A wire with nine sharp bends

A hard-walled strip of width 1 has mitred corners. Its centre line comes from infinity, turns 105° left at A, runs 1.5, turns 75° right at B, runs 1, turns 45° left at C, runs 1.5, turns 90° left at D, runs 1.5, turns 30° right at E, runs 3, turns 105° right at F, runs 1, turns 30° left at G, runs 1.5, turns 60° left at H, runs 1.5, turns 60° left at I, and goes on for ever. Bound the eigenvalues λₙ of −∇² below the continuum's edge π².

Bounds are rounded outwards (lower ones down, upper ones up). Gaps and binding energies come from the printed numbers.

Let the two leads start 1/4 beyond the first and last inner corners. Cut each lead off. A hard wall at the cut raises the levels. A Robin wall with the coefficient κ = √(t − ε), where t is that lead's threshold, can only lower any level that lies below the energy ε. With ε at the edge, finite elements (Lehmann–Goerisch from below, Ritz from above) bracket the count:

lead kept, in widths | Robin levels ≥ | hard levels ≤ | count | time
0 | 8.062, 8.598, 9.106, 9.397, 10.26 | 8.603, 8.911, 9.326, 10.06 | 3 to 4 | 0.6 s
1/2 | 8.340, 8.600, 9.116, 9.499, 10.24 | 8.601, 8.620, 9.164, 9.866, 10.44 | 4 | 0.6 s
3/2 | 8.452, 8.600, 9.126, 9.577, 10.17 | 8.482, 8.603, 9.136, 9.698, 10.33 | 4 | 0.7 s

Putting ε at each level gives the lower bounds below, and trial tails that decay at the rate κ give the upper ones. Binding is the edge minus the upper bound.

n | κ | lower | upper | binding/edge | gap/binding
1 | 1.183 | 8.4666 | 8.4683 | 14.2% | 0.12%
2 | 1.125 | 8.60155 | 8.60178 | 12.8% | 0.018%
3 | 0.8587 | 9.13105 | 9.13178 | 7.48% | 0.099%
4 | 0.494 | 9.62525 | 9.62535 | 2.47% | 0.041%

So exactly four levels lie below the edge. By the same method, a lone bend has its lowest level in [9.8597, 9.8599] at 30°, [9.8208, 9.8210] at 45°, [9.7195, 9.7199] at 60°, [9.5159, 9.5166] at 75°, [9.1690, 9.1702] at 90° and [8.6429, 8.6454] at 105°. So by the upper bounds λ₁ binds 1.14 times as strongly as the sharpest bend alone. The table gives the trial probabilities (uncertified).

n | AB | BC | CD | DE | EF | FG | GH | HI | both ends
1 | 47.7% | 9.6% | 3.2% | 0.8% | 0.1% | <0.1% | <0.1% | <0.1% | 38.6%
2 | 0.1% | <0.1% | 0.1% | 0.2% | 47.4% | 40.5% | 10.6% | 1.0% | 0.1%
3 | 2.4% | 4.0% | 42.4% | 41.3% | 4.4% | 0.3% | 0.2% | <0.1% | 5.0%
4 | <0.1% | <0.1% | 0.1% | <0.1% | 2.9% | 0.8% | 13.3% | 42.8% | 40.1%